A particle in a nonomino

· A B C
D E F ·
G H I ·

A to I are unit squares. Bound the lowest eigenvalue λ of the continuum −∇² in the lettered region, with ψ = 0 on its walls. Where is the coarse lower bound's slack?

Bounds are rounded outwards (lower ones down, upper ones up). Gaps come from the printed bounds.

Enlarging the region lowers λ, so the enclosing 4×3 box gives λ ≥ π²(1/16 + 1/9) ≥ 1.713. Rounding it into a disc of the same area 9 also lowers it (Faber–Krahn), so λ ≥ 2.4048²π/9 ≥ 2.018. Along a wall-to-wall chord of length ℓ, the kinetic energy is at least π²/ℓ² per unit probability. Summed over the axis-parallel chords through a point, 1/ℓ² is 1/9 + 1/9 = 2/9 in A, B, E, F, H and I; 1/9 + 1/4 = 13/36 in D and G; 1/9 + 1 = 10/9 in C. So λ ≥ 2π²/9 ≥ 2.193.

The inscribed 2×3 rectangle ABEFHI gives λ ≤ 13π²/36 ≤ 3.565. A better trial state mixes the normalized ground states of two rectangles, each extended by zero: u₁ on ABEFHI (2×3, level 3.565) and u₂ on DEFGHI (3×2, level 3.565). Where they overlap, (∫uᵢuⱼ, ∫∇uᵢ·∇uⱼ) is (0.656, 1.44) for u₁u₂. These are rounded to the safe side, and ψ = u₁ + u₂ has ∫ψ² ≥ 3.312 and ∫|∇ψ|² ≤ 10.01, so λ ≤ 3.023.

Hersch's method gives each shared edge its own number p, and adds p∫ψ² over that edge to the energy on one side and −p∫ψ² on the other, which changes nothing in total. Each square then separates into intervals with these Robin coefficients at their ends (∞ at walls), and λ is at least the lowest square's level. The table gives each interval's two coefficients and its ground state, with rounded constants and coordinates measured within the square, and adds up the exact levels, each rounded down.

square | x ends: ground state | y ends: ground state | level ≥
A | (∞, 0.28): sin(1.73x) | (−1.14, ∞): sinh(0.657(1−y)) | 2.996 − 0.432 = 2.564
B | (−0.28, 2.72): sin(0.948(1−x) + 0.34) | (−0.37, ∞): sin(1.29(1−y)) | 0.899 + 1.668 = 2.567
C | (−2.72, ∞): sinh(2.70(1−x)) | (∞, ∞): sin(πy) | −7.265 + 9.869 = 2.604
D | (∞, −1.2): sinh(0.790x) | (0.39, ∞): sin(1.79(1−y)) | −0.625 + 3.189 = 2.564
E | (1.2, 0.34): cos(1.12x − 0.82) | (0.44, 1.14): cos(1.15y − 0.37) | 1.247 + 1.317 = 2.564
F | (−0.34, ∞): sin(1.32(1−x)) | (0.54, 0.37): cos(0.916y − 0.53) | 1.738 + 0.839 = 2.577
G | (∞, −0.66): sin(0.976x) | (∞, −0.39): sin(1.27y) | 0.953 + 1.622 = 2.575
H | (0.66, 0.52): cos(1.03x − 0.57) | (∞, −0.44): sin(1.23y) | 1.069 + 1.503 = 2.572
I | (−0.52, ∞): sin(1.14(1−x)) | (∞, −0.54): sin(1.12y) | 1.309 + 1.259 = 2.568

Hence λ ≥ 2.564, set by A, D and E. Subdividing tightens this. Each row below uses the optimal p on its grid for the lower bound, and Rayleigh–Ritz with piecewise biquadratic functions for the upper one. Graded parts grow as 1:3:5:… from both ends.

parts per side | numbers p | functions | lower | upper | gap/upper | time
1 | 11 | 23 | 2.569 | 2.730 | 5.9% | 6 ms
2 equal | 58 | 117 | 2.627 | 2.708 | 3.0% | 20 ms
4 equal | 260 | 521 | 2.664 | 2.702 | 1.4% | 30 ms
8 equal | 1096 | 2193 | 2.682 | 2.699 | 0.63% | 90 ms
8 graded | 1096 | 2193 | 2.6888 | 2.6974 | 0.32% | 0.1 s
16 graded | 4496 | 8993 | 2.6946 | 2.6972 | 0.096% | 0.5 s

The certificate's 2.564 closes 74% of the gap between the chords' 2.193 and the upper bound 2.6972.

With undivided squares, the best p makes all 9 levels equal, and their Lagrange multipliers act as probabilities. On the best trial state the 9 inequalities have a total slack of 2.6972 − 2.569 ≈ 0.13. The shares, uncertified, are:

square | multiplier | trial probability | slack
E | 36.9% | 36.4% | 59.8%
F | 17.2% | 18.0% | 5.4%
H | 15.5% | 16.9% | 1.4%
I | 5.5% | 6.6% | 0.1%
A | 6.8% | 6.2% | 8.8%
D | 6.3% | 5.8% | 8.5%
B | 6.9% | 5.7% | 13.7%
G | 4.6% | 4.3% | 0.6%
C | 0.3% | 0.1% | 1.7%